Two-sided bounds on the π ionization energies of 2,2′-bifuran

2,2′-Bifuran, C₈H₆O₂, has the SMILES c1coc(-c2ccco2)c1, whose order numbers its heavy atoms. It is held planar, with these (y, z) in Å and their images under (y, z) → (−y, −z): C1 (0.68, 2.88), C2 (−0.68, 2.78), O3 (−1.06, 1.47), C4 (0.08, 0.71), C6 (−1.18, −1.54). Hydrogens lie on the outer bisectors, with C–H = 1.09 Å. Ĥ is the Coulomb Hamiltonian of 8 of its 12 valence π electrons (62 electrons in all are frozen) in 8 orbitals: π₃² π₄² π₅² π₆² of Hartree–Fock (RHF) in 6-31G, and the 4 virtual π combinations closest to the STO-3G space. Its rounded integrals define a finite-basis problem, not the continuum one. Energies are in eV, with totals counted from E(RHF) = −455.899 Eh. The Fock levels are π₃ −11.17 (18% each on C10 and C6), π₄ −10.90 (20% each on C1 and C7), π₅ −10.24 (19% each on C1 and C7), π₆ −7.49 (17% each on C2 and C8), π₇ 4.48 (16% each on C10 and C6), π₈ 7.50 (20% each on C2 and C8), π₉ 8.77 (22% each on C1 and C7) and π₁₀ 10.65 (23% each on C4 and C5). Percentages are uncertified weights of orbitals on atoms and, below, of vectors in excitations i → a of the RHF determinant (only the largest are listed).

ψ is the lowest of 900 ¹Ag states (in C₂h). Bound the vertical ionization energies I₁ ≤ I₂ ≤ …, counted within each symmetry, to ²Bg and ²Au states of C₈H₆O₂⁺ in the same orbitals, with trial spaces of up to n + 1 holes and n particles (1h, 2h1p, …) and sharp floors under higher levels. Bounds are rounded outwards. Widths are taken from the printed bounds; other table entries, intermediate steps and diagnostics use unrounded values.

As exceptions, the intervals for I + ε and comparisons between bounds come from the printed numbers. In the tables, the Ritz value θ₁ is an upper bound, and so is rounded up.

A converged Temple bound fixes ψ's energy at −2.3403. Counted from there, Ritz values θ_j are upper bounds on I_j. Let W be the Gram matrix of their residuals, with W₁₁ = σ₁². Let β_m be level m + 1, rounded down after an untimed diagonalization and proved by a Cholesky factorization, so that I_(m+1) ≥ β_m. If θ_m < β_m, the eigenvalues of the m×m matrix θ_j δ_jk − W_jk/√((β_m − θ_j)(β_m − θ_k)) are lower bounds on I₁ to I_m (Lehmann; Temple for m = 1).

²Bg has 1176 states, beginning with 89% π₆ hole, 84% π₄ hole, 47% π₆² → π₈ and 32% π₅ π₆ → π₇, and β₁ = 10.76, β₂ = 14.12 and β₃ = 15.04. The bare π₆ hole has θ = 7.487 + 2.340, and 16% of its variance is from 2h1p terms; its largest part is 7.3% π₄ π₅ π₆ → π₈ π₉. At 3h2p, θ₁ = 7.935, θ₂ = 10.938, W₁₁ = 4.292, W₂₂ = 5.682 and |W₁₂| = 0.4145. Temple gives I₁ ≥ 7.935 − 4.292/(10.76 − 7.935) ≈ 6.41. For m = 2 the diagonal is 7.935 − 4.292/6.185 = 7.24 and 10.938 − 5.682/3.182 = 9.15, and the coupling 0.4145/√(6.185×3.182) = 0.0934, so I₁ ≥ 7.23 and I₂ ≥ 9.15.
space | size | ms | θ₁ | σ₁ | I₁ ≥ (m = 1) | I₁ ≥ (m = 2) | I₁ ≥ (m = 3) | I₂ without β₁
1h | 2 | 2 | 9.83 | 6.39 | −34.00 | −36.91 | – | [0.31, 13.25]
2h1p | 34 | 2 | 9.28 | 5.68 | −12.42 | −8.09 | – | [2.61, 12.43]
3h2p | 206 | 4 | 7.94 | 2.07 | 6.41 | 7.23 | −303 | [9.15, 10.94]
4h3p | 588 | 24 | 7.88 | 1.53 | 7.06 | 7.49 | 7.53 | [10.01, 10.85]
5h4p | 970 | 87 | 7.821 | 0.322 | 7.785 | 7.804 | 7.806 | [10.735, 10.770]
6h5p | 1142 | 130 | 7.8194 | 0.188 | 7.8073 | 7.8137 | 7.8144 | [10.755, 10.769]
At 6h5p, m = 3 is 2.4 times as tight as Temple. At 3h2p, m = 3 is 200 times looser than Temple.

²Au has 1176 states, beginning with 82% π₅ hole, 76% π₃ hole, 63% π₆² → π₇ and 30% π₆² → π₉, and β₁ = 10.81, β₂ = 12.77 and β₃ = 15.05. The bare π₅ hole has θ = 10.235 + 2.340, and 13% of its variance is from 2h1p terms; its largest part is 8.3% π₃ π₅ π₆ → π₇ π₁₀. At 4h3p, Temple gives I₁ ≥ 10.311 − 1.650²/(10.81 − 10.311) ≈ 4.85.
space | size | ms | θ₁ | σ₁ | I₁ ≥ (m = 1) | I₁ ≥ (m = 2) | I₁ ≥ (m = 3) | I₂ without β₁
1h | 2 | 2 | 12.58 | 6.47 | – | – | – | ≤ 13.51
2h1p | 34 | 2 | 11.83 | 5.76 | – | −143 | −35.52 | [−1.52, 12.55]
3h2p | 206 | 5 | 10.41 | 2.31 | −2.93 | 6.84 | 0.61 | [9.35, 11.06]
4h3p | 588 | 23 | 10.32 | 1.65 | 4.85 | 9.17 | 9.71 | [10.12, 10.90]
5h4p | 970 | 87 | 10.246 | 0.379 | 9.991 | 10.187 | 10.215 | [10.759, 10.820]
6h5p | 1142 | 140 | 10.2437 | 0.215 | 10.1624 | 10.2254 | 10.2340 | [10.800, 10.816]
At 4h3p, m = 3 is 9.0 times as tight as Temple.

The best bounds, including those from β, compare with Koopmans' theorem (ε is the Fock level, as rounded) as follows, for the distinct tabulated levels enclosed to within 2 eV:
state | largest part | I | width/I | Koopmans' −ε | I + ε
1 ²Bg | 89% π₆ hole | [7.8144, 7.8194] | 0.064% | 7.49 | [0.3244, 0.3294]
1 ²Au | 82% π₅ hole | [10.2340, 10.2437] | 0.095% | 10.24 | [−0.0060, 0.0037]
2 ²Bg | 84% π₄ hole | [10.76, 10.769] | 0.084% | 10.90 | [−0.140, −0.131]
2 ²Au | 76% π₃ hole | [10.81, 10.816] | 0.055% | 11.17 | [−0.360, −0.354]